The Hartree–Fock weight in NCl₂⁺, from energy moments

NCl₂⁺ lies in the yz plane, with z pointing from N along the bisector of its two equal bonds. It has N–Cl = 1.63 Å and ∠ClNCl = 118°. Ĥ is the Coulomb Hamiltonian of 16 electrons (24 more are frozen) in 11 orbitals: 5b₂² 7a₁² 6b₂² 8a₁² 2b₁² 7b₂² 2a₂² 9a₁² of Hartree–Fock (RHF) in cc-pVDZ, and the 3 virtual combinations closest to the STO-3G space. Its rounded integrals define a finite-basis problem, not the continuum one. Energies are in mEh, with totals counted from E(RHF) = −972.953 Eh. The Fock levels are 5b₂ −1448 (83% on Cl), 7a₁ −1205 (69% on Cl), 6b₂ −966 (65% on Cl), 8a₁ −935 (53% on N), 2b₁ −872 (69% on Cl), 7b₂ −758 (100% on Cl), 2a₂ −749 (100% on Cl), 9a₁ −732 (72% on Cl), 3b₁ −271 (69% on N), 10a₁ −76 (62% on Cl) and 8b₂ 43 (53% on Cl). Percentages are uncertified weights of orbitals on sets of like atoms and, below, of vectors in excitations i → a of the RHF determinant (only the largest are listed).

ψ is the lowest of 2351 ¹A₁ states (in C₂v), with energy E₀. Bound w = |⟨Φ|ψ⟩|², for the RHF determinant Φ, from its Lanczos coefficients a_k (diagonal) and b_k, which encode its energy moments, and a sharp floor under the second level. Bounds are rounded outwards. Widths are taken from the printed bounds; other table entries, intermediate steps and diagnostics use unrounded values.

As exceptions, (V/D)², the share of the variance and the share of the slack come from the printed numbers.

The second ¹A₁ level (72% 9a₁² → 3b₁²), rounded down, is β = 107. A verified Cholesky factorization of Ĥ − β plus a rank-one term proves that only ψ lies below it (this step needs the whole matrix, and is not timed below). So w is Φ's whole weight below 107. These are the heaviest excitations in ψ, each with the norm V and mean energy D of its part of ĤΦ, and the first-order weight (V/D)² (all uncertified):
excitation | coupling V | energy D | (V/D)² | weight in ψ
2b₁ → 3b₁ | 0 | – | 0 | 0.017
6b₂ 2b₁ → 3b₁ 8b₂ | 162 | 1246 | 0.017 | 0.011
2b₁² → 3b₁² | 106 | 710 | 0.022 | 0.011
8a₁ 2b₁ → 3b₁ 10a₁ | 103 | 935 | 0.012 | 0.0079
6b₂ 2a₂ → 3b₁ 10a₁ | 78 | 880 | 0.0079 | 0.0073

Their V² make up 37% of the variance, b₁² = 380.85². With a₁ = 0, Cantelli's inequality gives w ≥ 107²/(107² + 380.85²) ≈ 0.073. Next, a₂ = 1553.68, so the Ritz values are 776.84 ∓ √(776.84² + 380.85²) = −88.33 and 1642.01. As E₀ is below the first, averaging (Ĥ − 1642.01)² in Φ gives w ≤ (380.85² + 1642.01²)/1730.34² ≈ 0.949 (Gauss). For the other side, the pivots of the Lanczos matrix minus β start from d₁ = −107, with d₂ = 1553.68 − 107 + 380.85²/107 = 2802.3. Closing the chain with a* = β + b₂²/d₂ = 107 + 765.76²/2802.3 = 316.3 makes β an eigenvalue, with the levels −216.6, 107 and 1979.5 (Gauss–Radau) and the lowest eigenvector (1, −0.5687, 0.8173). No spectrum with these moments has less weight below β (Chebyshev–Markov–Stieltjes), so w ≥ 1/(1 + 0.5687² + 0.8173²) ≈ 0.502.

Repeating this for 10 steps (47 ms to find a_k and b_k), the lowest levels also enclose E₀ (Lehmann, Ritz). The last column uses the uncertified w = 0.8731:
k | a_k | b_k | d_k | a* | E₀ ≥ | E₀ ≤ | w ≥ | w ≤ | width/(1 − w)
1 | 0 | 381 | −107 | −1249 | −1355.6 | 0 | 0.073 | 1 | 7.3
2 | 1554 | 766 | 2802 | 316 | −216.6 | −88.3 | 0.502 | 0.949 | 3.5
3 | 2365 | 1325 | 2049 | 964 | −138.4 | −102.2 | 0.735 | 0.927 | 1.5
4 | 2838 | 1647 | 1874 | 1555 | −123.0 | −107.5 | 0.812 | 0.913 | 0.80
5 | 3502 | 1905 | 1948 | 1971 | −118.1 | −110.3 | 0.842 | 0.902 | 0.47
6 | 4043 | 2085 | 2073 | 2205 | −116.1 | −112.0 | 0.856 | 0.893 | 0.29
7 | 3871 | 1873 | 1666 | 2214 | −115.4 | −113.1 | 0.862 | 0.885 | 0.18
8 | 4102 | 1957 | 1889 | 2136 | −115.0 | −113.8 | 0.866 | 0.880 | 0.11
9 | 4232 | 1868 | 2096 | 1772 | −114.68 | −114.14 | 0.8691 | 0.8761 | 0.055
10 | 3888 | 1900 | 2116 | 1812 | −114.54 | −114.27 | 0.8708 | 0.8746 | 0.030

At k = 3, 72% of the slack is in the lower bound, whose spectrum puts 0.21 at 107. The true second level has 0.00077, and the heaviest excited levels have 0.040 at 146 (44% 9a₁ → 10a₁), 0.0055 at 210 (34% 9a₁ → 10a₁) and 0.0046 at 615 (10% 7a₁ → 10a₁), uncertified. Lowering β to −4 or −70 would leave w ≥ 0.436 or 0.064. Knowing E₀ = −114.39 would give Eckart's w ≥ 107/221.39 ≈ 0.483, and Gordon's w ≤ 1/(1 + (114.39/380.85)²) ≈ 0.918, and then [0.813, 0.897] at k = 2, [0.853, 0.886] at k = 3 and [0.864, 0.880] at k = 4.

Varying N–Cl, with new orbitals each time:
N–Cl | b₁ | a₂ | b₂ | β | w ≥ (Cantelli) | w at k = 2 | w later | heaviest excitation
1.40 Å | 358 | 1885 | 765 | 180 | 0.202 | [0.714, 0.968] | [0.9392, 0.9423] at k = 8 | 0.85% 2a₂² → 3b₁²
1.63 Å | 381 | 1554 | 766 | 107 | 0.073 | [0.502, 0.949] | [0.8708, 0.8746] at k = 10 | 1.7% 2b₁ → 3b₁
1.90 Å | 363 | 1236 | 739 | −10 | none | [0.126, 0.932] | [0.6272, 0.6305] at k = 14 | 12% 2b₁ → 3b₁
2.20 Å | 315 | 972 | 614 | −123 | none | [0, 0.920] | [0.2440, 0.2481] at k = 20 | 26% 2b₁ → 3b₁
2.60 Å | 303 | 836 | 623 | −222 | none | [0, 0.905] | [0.015, 0.035] at k = 20 | 30% 2b₁ 9a₁ → 10a₁ 3b₁

So w falls at each step from 1.40 Å to 2.60 Å.